Weighted clusters for the spin-1/2 J–Q model on the stacked prismatic pentagonal lattice, J = (0.4, 1, 0.5, 0.3, 0.8), Q = 1

Spins 1/2 sit on the infinite stacked prismatic pentagonal lattice (identical layers directly above each other). Its 3D cell has three sites (A, B1, B2), and B2(−1,0,0) is B2 shifted by (−1,0,0) cells. Each cell's eight bonds form five symmetry classes:
class 1, J₁ = 0.4: B1–B2, B1–B2(−1,0,0) (in a layer, making chains)
class 2, J₂ = 1: A–B1, A–B2(0,−1,0) (in a layer, making three-site paths)
class 3, J₃ = 0.5: A–A(1,0,0) (in a layer, making chains)
class 4, J₄ = 0.3: B1–B1(0,0,1), B2–B2(0,0,1) (between layers, making chains)
class 5, J₅ = 0.8: A–A(0,0,1) (between layers, making chains)
H = Σ J Sᵢ·Sⱼ − Q Σ R counts each bond once, with Q = 1 and ħ = 1. Each cell has a term R on the ring A–A(0,0,1)–A(1,0,1)–A(1,0,0). On a ring 1–2–3–4, R = Π₁₂Π₃₄ + Π₁₄Π₂₃, with the singlet projector Πᵢⱼ = 1/4 − Sᵢ·Sⱼ. Bound the ground-state energy per site, e.

Bounds are rounded outwards (lower ones down, upper ones up). Unless stated otherwise, gaps and percentages come from the printed numbers.

Let c₁, c₂, c₃, c₄, c₅ be the means of ⟨S·S⟩ over each class and r that of ⟨R⟩ over the rings. Then e = (4/15)c₁ + (2/3)c₂ + (1/6)c₃ + 0.2 c₄ + (4/15)c₅ − (1/3)r. One bond has S·S = −3/4, 1/4 at total spin 0, 1, with levels −0.3, 0.1 in class 1; −0.75, 0.25 in class 2; −0.375, 0.125 in class 3; −0.225, 0.075 in class 4; −0.6, 0.2 in class 5. R lies between 0 and 3/2. Term by term, e ≥ −(2/3) × 0.3 − (2/3) × 0.75 − (1/3) × 0.375 − (2/3) × 0.225 − (1/3) × 0.6 − (1/3) × 1.5 = −1.6750.

Any state bounds e from above. These repeat a unit along the given cell vectors, perhaps with commuting or disjoint gates on top, so that interval arithmetic can evaluate them on the infinite lattice.
optimized unit | repeated by | e ≤
twelve unentangled spins | (2,0,0) (1,−1,1) (0,0,2) | −0.4918
one 12-site cluster | (2,0,0) (1,−1,1) (0,0,2) | −0.5840
one 12-site cluster joined by three 4-site gates | (2,0,0) (1,−1,0) (0,0,2) | −0.6329

For Anderson's cluster bound, spread one cell's total couplings, 0.8 for c₁, 2 for c₂, 0.5 for c₃, 0.6 for c₄, 0.8 for c₅ and −1 for r, over the matching terms in a cluster, to make an operator W. Averaged over its symmetry copies, ⟨W⟩ = 3e in the ground state, so e ≥ λ/3 for its lowest eigenvalue λ. The weights can be tuned, and other terms added with weights that cancel over equivalent places, since neither changes that average. These are four of 16 clusters tried with tuned weights, each the best trade-off of bound and simplicity in its size range, except II, picked as a weaker contrast:
I, a pentagon with seven of its 17 neighbours: A, B1, B2, B1(1,0,0), A(1,0,0), A(0,1,0), B2(0,0,1), B2(0,0,−1), A(0,0,1), A(0,0,−1), A(1,0,1), A(1,0,−1)
II, a square with four of its twelve neighbours and four further sites: B1, B2, B2(0,0,1), B1(0,0,1), A, A(0,1,0), A(0,0,1), A(0,1,1), A(−1,0,0), A(1,1,0), A(−1,0,1), A(1,1,1)
III, a pentagon with nine of its 17 neighbours: A, B1, B2, B1(1,0,0), A(1,0,0), A(0,1,0), B2(0,0,1), B2(0,0,−1), B2(0,−1,0), B2(1,−1,0), A(0,0,1), A(0,0,−1), A(1,0,1), A(1,0,−1)
IV, a pentagon with eleven of its 17 neighbours: A, B1, B2, B1(1,0,0), A(1,0,0), A(0,1,0), B2(1,0,0), B2(−1,0,0), A(0,0,1), A(0,0,−1), A(1,0,1), A(1,0,−1), B1(0,0,1), B1(0,0,−1), B1(1,0,1), B1(1,0,−1)

The table has certified lower bounds on e, with the number of free weights in brackets. The gap is from a row's best bound to the best trial state's energy, relative to 0.5912, that state's depth below the infinite-temperature energy −1/24.
cluster | sites | bonds by class | equal weights | tuned weights | added pair terms | added four-site terms | gap | seconds
I | 12 | 2+3+3+2+4 | −0.9039 | −0.8370 (2) | −0.8287 (6) | −0.8282 (14) | 33% | 0.8
II | 12 | 2+4+4+2+4 | −1.0421 | −1.0161 (1) | none free | none free | 65% | 0.3
III | 14 | 2+5+3+2+4 | −0.8764 | −0.8206 (3) | −0.8099 (11) | not run | 30% | 2
IV | 16 | 4+7+3+4+4 | −0.9143 | −0.8280 (4) | −0.8085 (15) | not run | 30% | 21
On IV, tuned weights close 31% of the gap from −0.9143 and added pair terms 6.9%.

Number the sites of III from 1 to 14. Each row's terms share its weight evenly.
for | terms | equal weight | mean in a ground state of that W | tuned weight
c₁ | 2–3, 3–4 | 0.8 | −0.346 | 0.8
c₂ | 1–2, 4–5 | 0.8 | −0.104 | 1.4
c₂ | 1–9, 5–10 | 0.8 | −0.250 | 0.6
c₂ | 3–6 | 0.4 | −0.384 | 0
c₃ | 1–5 | 1/6 | −0.520 | 1.3
c₃ | 11–13, 12–14 | 1/3 | −0.662 | −0.8
c₄ | 3–7, 3–8 | 0.6 | −0.315 | 0.6
c₅ | 1–11, 1–12, 5–13, 5–14 | 0.8 | −0.261 | 0.8
r | 1–11–13–5, 12–1–5–14 | −1 | 1.211 | −1
Equal weights let c₂ be −0.384 on 3–6 but −0.104 on the equivalent 1–2. Tuning gives these two terms the weights 0 and 0.70, and both means become −0.169 in a mixture of the tuned W's lowest states. For total Sᶻ = 0, 1, 2, 3, 4, W's lowest levels are −2.4624, −2.4624, −2.4624, −2.4335, −2.3264, and no other sector goes below the least of them. With these rounded weights, interval Cholesky factorization proves W ≥ −2.4625, so e ≥ −0.8209. The table's −0.8206 comes from a separate certificate, with the weights tuned to seven decimals.

That optimum still tells apart operators that the lattice makes equivalent. Added terms equalize the sets (a), (b) and (c) in turn, each the best of up to four tried, using four of the eight further free weights.
set | added terms | mean just before its turn | weight
(a) | S·S on 1–3, 3–5 | 0.012 | 0.01
(a) | S·S on 2–6, 4–6 | 0.175 | 0.16
(a) | S·S on 7–11, 7–13, 8–12, 8–14 | 0.017 | −0.17
(b) | S·S on 2–4 | 0.076 | 0.09
(b) | S·S on 9–10 | −0.558 | −0.09
(c) | S·S on 2–13, 2–14, 4–11, 4–12 | −0.184 | 0.17
(c) | S·S on 9–13, 9–14, 10–11, 10–12 | −0.199 | −0.17
The nine earlier weights are now 0.8, 0.98, 0.82, 0.2, 1.35, −0.85, 0.6, 0.8, −1. With this rounding, W ≥ −2.4297, so e ≥ −0.8099, a gain of 0.011. With unrounded weights, the three steps bring 60.3%, 35.5% and 4.2% of the gain.

The best lower bound is the table's entry for IV with added pair terms, whose certificate isn't printed. So −0.8085 ≤ e ≤ −0.6329, which is 0.1411 to 0.3167 below the unentangled state's −0.4918. Diagonalizing 15 sites with periods (2,0,−1) (1,0,2) (0,1,1) gives an uncertified −0.5678, which the upper bound rules out for the infinite lattice.
uncertified mean | optimum of cluster IV | best trial state | difference × coefficient in e
c₁ | −0.2313 | −0.0912 | 0.0374
c₂ | −0.2200 | −0.2837 | −0.0425
c₃ | −0.5370 | −0.2828 | 0.0424
c₄ | −0.3816 | −0.3185 | 0.0126
c₅ | −0.2508 | −0.3217 | −0.0189
r | 1.1023 | 0.6686 | 0.1446
The last column adds up to 0.1756, which is cluster IV's gap.

Retuning cluster I, without added terms, at other values of Q gives these bounds, beside some of its uncertified means:
Q | e ≥ | r
0.25 | −0.6216 | 0.59
0.5 | −0.6786 | 0.78
0.75 | −0.7510 | 0.96
1.25 | −0.9312 | 1.17
1.5 | −1.0304 | 1.21
2 | −1.2369 | 1.26
Used as a trial state at another Q, the original ground state has energy e + (−(1/3)r)(Q − 1), which can't be below that row's bound. Since e ≤ −0.6329, Q = 0.25 gives r ≥ (−0.6216 + 0.6329)/0.25 ≥ 0.045.